An exotic atom with one τ⁻, two p̄, one K⁻ and one μ⁻ around a charge 6

One τ⁻, two p̄, one K⁻ and one μ⁻, with masses rounded to 17, 9, 14/3 and 1, move in the continuum around a fixed point charge, with Coulomb forces alone: H = Σ (pᵢ²/(2mᵢ) − 6/rᵢ) + Σ 1/rᵢⱼ. The p̄ are spin-½ fermions. Bound the lowest energy E.

Final and intermediate bounds are rounded outwards (lower ones down, upper ones up). Gaps come from the printed bounds.

1. No repulsion. The 1s orbitals have exponents 102, 54, 28 and 6 and energies −306, −162, −84 and −18, so E ≥ −306 − 2·162 − 84 − 18 = −732.

2. Pair projections. By Cauchy–Schwarz, 1/rᵢⱼ is at least 1/⟨rᵢⱼ⟩ times the projector on both being in 1s. For 1s exponents a and b, ⟨r⟩ = 3/(2a) + 3/(2b) − (3a² + 7ab + 3b²)/(2(a + b)³). With lengths in units of 1/6:
τ⁻p̄: ⟨r⟩ = 3/34 + 3/18 − (3·17² + 7·17·9 + 3·9²)/(2·26³) ≤ 0.1929, and 6/0.1929 ≥ 31.10
τ⁻K⁻: ⟨r⟩ = 3/34 + 3/(28/3) − (3·17² + 7·17·(14/3) + 3·(14/3)²)/(2·(65/3)³) ≤ 0.3366, and 6/0.3366 ≥ 17.82
τ⁻μ⁻: ⟨r⟩ = 3/34 + 3/2 − (3·17² + 7·17 + 3·1²)/(2·18³) ≤ 1.504, and 6/1.504 ≥ 3.98
p̄p̄: ⟨r⟩ = 35/(16·9) ≤ 0.2431, and 6/0.2431 ≥ 24.68
p̄K⁻: ⟨r⟩ = 3/18 + 3/(28/3) − (3·9² + 7·9·(14/3) + 3·(14/3)²)/(2·(41/3)³) ≤ 0.3702, and 6/0.3702 ≥ 16.20
p̄μ⁻: ⟨r⟩ = 3/18 + 3/2 − (3·9² + 7·9 + 3·1²)/(2·10³) ≤ 1.513, and 6/1.513 ≥ 3.96
K⁻μ⁻: ⟨r⟩ = 3/(28/3) + 3/2 − (3·(14/3)² + 7·(14/3) + 3·1²)/(2·(17/3)³) ≤ 1.544, and 6/1.544 ≥ 3.88
Leaving 1s costs at least 229.5 for τ⁻, 121.5 for p̄, 63 for K⁻ and 13.5 for μ⁻. The projectors commute, so it's enough to list the extra energy by how many of each species stay in 1s:
(1, 2, 1, 1): 2·31.10 + 17.82 + 3.98 + 24.68 + 2·16.20 + 2·3.96 + 3.88 = 152.88
(1, 2, 1, 0): 13.5 + 2·31.10 + 17.82 + 24.68 + 2·16.20 = 150.6
(1, 2, 0, 1): 63 + 2·31.10 + 3.98 + 24.68 + 2·3.96 = 161.78
(1, 2, 0, 0): 63 + 13.5 + 2·31.10 + 24.68 = 163.38
(1, 1, 1, 1): 121.5 + 31.10 + 17.82 + 3.98 + 16.20 + 3.96 + 3.88 = 198.44
(1, 1, 1, 0): 121.5 + 13.5 + 31.10 + 17.82 + 16.20 = 200.12
(0, 2, 1, 1): 229.5 + 24.68 + 2·16.20 + 2·3.96 + 3.88 = 298.38
In all other cases the excitations alone cost more than the first row. The least is at (1, 2, 1, 0), so E ≥ −732 + 150.6 = −581.4.

3. A trial state. The orbital e^(−ar) has ⟨p²⟩ = a² and ⟨1/r⟩ = a, and repels e^(−br) by ab(a² + 3ab + b²)/(a + b)³. Use e^(−100r) for τ⁻, e^(−45r) for p̄, e^(−17r) for K⁻ and e^(−2r) for μ⁻, with opposite spins for the two p̄.
τ⁻: 100²/34 − 6·100 ≤ −305.8
p̄: 45²/18 − 6·45 = −157.5
K⁻: 17²/(28/3) − 6·17 ≤ −71.0
μ⁻: 2²/2 − 6·2 = −10
τ⁻p̄: ⟨1/r⟩ = 100·45·(100² + 3·100·45 + 45²)/145³ ≤ 37.68
τ⁻K⁻: ⟨1/r⟩ = 100·17·(100² + 3·100·17 + 17²)/117³ ≤ 16.34
τ⁻μ⁻: ⟨1/r⟩ = 100·2·(100² + 3·100·2 + 2²)/102³ ≤ 2.00
p̄p̄: ⟨1/r⟩ = 5·45/8 ≤ 28.13
p̄K⁻: ⟨1/r⟩ = 45·17·(45² + 3·45·17 + 17²)/62³ ≤ 14.80
p̄μ⁻: ⟨1/r⟩ = 45·2·(45² + 3·45·2 + 2²)/47³ ≤ 2.00
K⁻μ⁻: ⟨1/r⟩ = 17·2·(17² + 3·17·2 + 2²)/19³ ≤ 1.96
E ≤ −305.8 − 2·157.5 − 71.0 − 10 + 2·37.68 + 16.34 + 2.00 + 28.13 + 2·14.80 + 2·2.00 + 1.96 ≤ −544.4.

Result: −581.4 ≤ E ≤ −544.4. The gap is 19.7% of the trial energy's rise above step 1, 187.6. The trial orbitals correspond to charges of about 5.88 for τ⁻, 5.00 for p̄, 3.64 for K⁻ and 2.00 for μ⁻. Step 2 is limited by the escape of one μ⁻ from 1s, which saves 2.28 against (1, 2, 1, 1).

Second case. One τ⁻, two p̄, one K⁻ and one μ⁻, with masses rounded to 17, 9, 14/3 and 1, move in the continuum around a fixed point charge, with Coulomb forces alone: H = Σ (pᵢ²/(2mᵢ) − 8/rᵢ) + Σ 1/rᵢⱼ.

1. No repulsion. The 1s orbitals have exponents 136, 72, 112/3 and 8 and energies −544, −288, −448/3 and −32, so E ≥ −544 − 2·288 − 448/3 − 32 = −3904/3 ≥ −1301.4.

2. Pair projections. With lengths in units of 1/8:
τ⁻p̄: ⟨r⟩ = 3/34 + 3/18 − (3·17² + 7·17·9 + 3·9²)/(2·26³) ≤ 0.1929, and 8/0.1929 ≥ 41.47
τ⁻K⁻: ⟨r⟩ = 3/34 + 3/(28/3) − (3·17² + 7·17·(14/3) + 3·(14/3)²)/(2·(65/3)³) ≤ 0.3366, and 8/0.3366 ≥ 23.76
τ⁻μ⁻: ⟨r⟩ = 3/34 + 3/2 − (3·17² + 7·17 + 3·1²)/(2·18³) ≤ 1.504, and 8/1.504 ≥ 5.31
p̄p̄: ⟨r⟩ = 35/(16·9) ≤ 0.2431, and 8/0.2431 ≥ 32.90
p̄K⁻: ⟨r⟩ = 3/18 + 3/(28/3) − (3·9² + 7·9·(14/3) + 3·(14/3)²)/(2·(41/3)³) ≤ 0.3702, and 8/0.3702 ≥ 21.60
p̄μ⁻: ⟨r⟩ = 3/18 + 3/2 − (3·9² + 7·9 + 3·1²)/(2·10³) ≤ 1.513, and 8/1.513 ≥ 5.28
K⁻μ⁻: ⟨r⟩ = 3/(28/3) + 3/2 − (3·(14/3)² + 7·(14/3) + 3·1²)/(2·(17/3)³) ≤ 1.544, and 8/1.544 ≥ 5.18
Leaving 1s costs at least 408 for τ⁻, 216 for p̄, 112 for K⁻ and 24 for μ⁻.
(1, 2, 1, 1): 2·41.47 + 23.76 + 5.31 + 32.90 + 2·21.60 + 2·5.28 + 5.18 = 203.85
(1, 2, 1, 0): 24 + 2·41.47 + 23.76 + 32.90 + 2·21.60 = 206.8
(1, 2, 0, 1): 112 + 2·41.47 + 5.31 + 32.90 + 2·5.28 = 243.71
(1, 2, 0, 0): 112 + 24 + 2·41.47 + 32.90 = 251.84
(1, 1, 1, 1): 216 + 41.47 + 23.76 + 5.31 + 21.60 + 5.28 + 5.18 = 318.6
(0, 2, 1, 1): 408 + 32.90 + 2·21.60 + 2·5.28 + 5.18 = 499.84
In all other cases the excitations alone cost more than the first row. The least is at (1, 2, 1, 1), so E ≥ −3904/3 + 203.85 = −65849/60 ≥ −1097.5.

3. A trial state. Use e^(−130r) for τ⁻, e^(−63r) for p̄, e^(−27r) for K⁻ and e^(−4r) for μ⁻, with opposite spins for the two p̄.
τ⁻: 130²/34 − 8·130 ≤ −542.9
p̄: 63²/18 − 8·63 = −283.5
K⁻: 27²/(28/3) − 8·27 ≤ −137.8
μ⁻: 4²/2 − 8·4 = −24
τ⁻p̄: ⟨1/r⟩ = 130·63·(130² + 3·130·63 + 63²)/193³ ≤ 51.77
τ⁻K⁻: ⟨1/r⟩ = 130·27·(130² + 3·130·27 + 27²)/157³ ≤ 25.55
τ⁻μ⁻: ⟨1/r⟩ = 130·4·(130² + 3·130·4 + 4²)/134³ ≤ 4.00
p̄p̄: ⟨1/r⟩ = 5·63/8 ≤ 39.38
p̄K⁻: ⟨1/r⟩ = 63·27·(63² + 3·63·27 + 27²)/90³ ≤ 22.87
p̄μ⁻: ⟨1/r⟩ = 63·4·(63² + 3·63·4 + 4²)/67³ ≤ 3.98
K⁻μ⁻: ⟨1/r⟩ = 27·4·(27² + 3·27·4 + 4²)/31³ ≤ 3.88
E ≤ −542.9 − 2·283.5 − 137.8 − 24 + 2·51.77 + 25.55 + 4.00 + 39.38 + 2·22.87 + 2·3.98 + 3.88 ≤ −1041.6.

Result: −1097.5 ≤ E ≤ −1041.6. The gap is 21.5% of the trial energy's rise above step 1, 259.8. The trial orbitals correspond to charges of about 7.65 for τ⁻, 7.00 for p̄, 5.79 for K⁻ and 4.00 for μ⁻.

Third case. One τ⁻, two p̄, one K⁻ and one μ⁻, with masses rounded to 17, 9, 14/3 and 1, move in the continuum around a fixed point charge, with Coulomb forces alone: H = Σ (pᵢ²/(2mᵢ) − 10/rᵢ) + Σ 1/rᵢⱼ.

1. No repulsion. The 1s orbitals have exponents 170, 90, 140/3 and 10 and energies −850, −450, −700/3 and −50, so E ≥ −850 − 2·450 − 700/3 − 50 = −6100/3 ≥ −2033.4.

2. Pair projections. With lengths in units of 1/10:
τ⁻p̄: ⟨r⟩ = 3/34 + 3/18 − (3·17² + 7·17·9 + 3·9²)/(2·26³) ≤ 0.1929, and 10/0.1929 ≥ 51.84
τ⁻K⁻: ⟨r⟩ = 3/34 + 3/(28/3) − (3·17² + 7·17·(14/3) + 3·(14/3)²)/(2·(65/3)³) ≤ 0.3366, and 10/0.3366 ≥ 29.70
τ⁻μ⁻: ⟨r⟩ = 3/34 + 3/2 − (3·17² + 7·17 + 3·1²)/(2·18³) ≤ 1.504, and 10/1.504 ≥ 6.64
p̄p̄: ⟨r⟩ = 35/(16·9) ≤ 0.2431, and 10/0.2431 ≥ 41.13
p̄K⁻: ⟨r⟩ = 3/18 + 3/(28/3) − (3·9² + 7·9·(14/3) + 3·(14/3)²)/(2·(41/3)³) ≤ 0.3702, and 10/0.3702 ≥ 27.01
p̄μ⁻: ⟨r⟩ = 3/18 + 3/2 − (3·9² + 7·9 + 3·1²)/(2·10³) ≤ 1.513, and 10/1.513 ≥ 6.60
K⁻μ⁻: ⟨r⟩ = 3/(28/3) + 3/2 − (3·(14/3)² + 7·(14/3) + 3·1²)/(2·(17/3)³) ≤ 1.544, and 10/1.544 ≥ 6.47
Leaving 1s costs at least 637.5 for τ⁻, 337.5 for p̄, 175 for K⁻ and 37.5 for μ⁻.
(1, 2, 1, 1): 2·51.84 + 29.70 + 6.64 + 41.13 + 2·27.01 + 2·6.60 + 6.47 = 254.84
(1, 2, 1, 0): 37.5 + 2·51.84 + 29.70 + 41.13 + 2·27.01 = 266.03
(1, 2, 0, 1): 175 + 2·51.84 + 6.64 + 41.13 + 2·6.60 = 339.65
(1, 2, 0, 0): 175 + 37.5 + 2·51.84 + 41.13 = 357.31
(1, 1, 1, 1): 337.5 + 51.84 + 29.70 + 6.64 + 27.01 + 6.60 + 6.47 = 465.76
(0, 2, 1, 1): 637.5 + 41.13 + 2·27.01 + 2·6.60 + 6.47 = 752.32
In all other cases the excitations alone cost more than the first row. The least is at (1, 2, 1, 1), so E ≥ −6100/3 + 254.84 = −133387/75 ≥ −1778.5.

3. A trial state. Use e^(−166r) for τ⁻, e^(−80r) for p̄, e^(−37r) for K⁻ and e^(−6r) for μ⁻, with opposite spins for the two p̄.
τ⁻: 166²/34 − 10·166 ≤ −849.5
p̄: 80²/18 − 10·80 ≤ −444.4
K⁻: 37²/(28/3) − 10·37 ≤ −223.3
μ⁻: 6²/2 − 10·6 = −42
τ⁻p̄: ⟨1/r⟩ = 166·80·(166² + 3·166·80 + 80²)/246³ ≤ 65.84
τ⁻K⁻: ⟨1/r⟩ = 166·37·(166² + 3·166·37 + 37²)/203³ ≤ 34.77
τ⁻μ⁻: ⟨1/r⟩ = 166·6·(166² + 3·166·6 + 6²)/172³ ≤ 5.99
p̄p̄: ⟨1/r⟩ = 5·80/8 = 50
p̄K⁻: ⟨1/r⟩ = 80·37·(80² + 3·80·37 + 37²)/117³ ≤ 30.77
p̄μ⁻: ⟨1/r⟩ = 80·6·(80² + 3·80·6 + 6²)/86³ ≤ 5.95
K⁻μ⁻: ⟨1/r⟩ = 37·6·(37² + 3·37·6 + 6²)/43³ ≤ 5.79
E ≤ −849.5 − 2·444.4 − 223.3 − 42 + 2·65.84 + 34.77 + 5.99 + 50 + 2·30.77 + 2·5.95 + 5.79 ≤ −1701.9.

Result: −1778.5 ≤ E ≤ −1701.9. The gap is 23.1% of the trial energy's rise above step 1, 331.5. The trial orbitals correspond to charges of about 9.76 for τ⁻, 8.89 for p̄, 7.93 for K⁻ and 6.00 for μ⁻.